Onsager's bound for 8 line charges in a quartic trap

8 classical line charges (or point vortices) move in a plane, each of charge q = 1. A pair at distance r has the energy −qq′ ln r, and the trap gives each particle ρ⁴/4, where ρ is its distance from the centre. Enclose the lowest energy E₀.

Bounds are rounded outwards (lower ones down, upper ones up). Gaps come from the printed bounds.

Onsager's idea is to smear each charge over a disc of radius a. By Newton's theorem that can only lower the repulsions, and it adds the self-energy q²(1/8 − ½ ln a). The result is a charged fluid, whose energy is convex in its density, so it can't lie below the fluid's equilibrium.

Averaging over the disc takes ρ² to ρ² + (1/2)a² and ρ⁴ to ρ⁴ + 2a²ρ² + (1/3)a⁴. With a = 0.52 (the best in a scan by steps of 0.01), a disc in the well W = ρ⁴/4 − 0.2704ρ²/2 thus has the true trap energy minus 0.012186. In equilibrium Gauss's law puts the charge y = ρW′ = ρ⁴ − 0.2704ρ² within ρ, so the fluid runs from ρ = 0.52 to R = 1.72246, where y = 8. Its energy ∫ (−y ln ρ + W) dy is the rise of 0.1875ρ⁸ − 0.157733ρ⁶ + 0.0274186ρ⁴ between them, less 32 ln R, which is −6.750 with the unrounded edges and coefficients. Correcting 8 trap energies, and removing 8 self-energies of 0.45196, gives E₀ ≥ −10.269. These other radii do worse:
a | coefficient of ρ²/2 | inner edge | outer edge | self-energy | lower bound
0.22 | −0.0484 | 0.22 | 1.689 | 0.8821 | −12.06
0.32 | −0.1024 | 0.32 | 1.697 | 0.6947 | −10.97
0.42 | −0.1764 | 0.42 | 1.708 | 0.5588 | −10.43
0.62 | −0.3844 | 0.62 | 1.74 | 0.364 | −10.41
0.72 | −0.5184 | 0.72 | 1.761 | 0.2893 | −10.79
0.92 | −0.8464 | 0.92 | 1.812 | 0.1667 | −12.19

The best of 300 numerical descents gives −10.269 ≤ E₀ ≤ −10.087. Its particles lie at these ρ:
fluid | crystal | 2a | median distance to the nearest particle
0.52–1.72 | 8 at 1.37 | 1.04 | 1.05

No two discs overlap in it, so the whole gap is the smeared crystal's energy above the fluid's. Relative to Σq² = 8, the gap is 2.3%.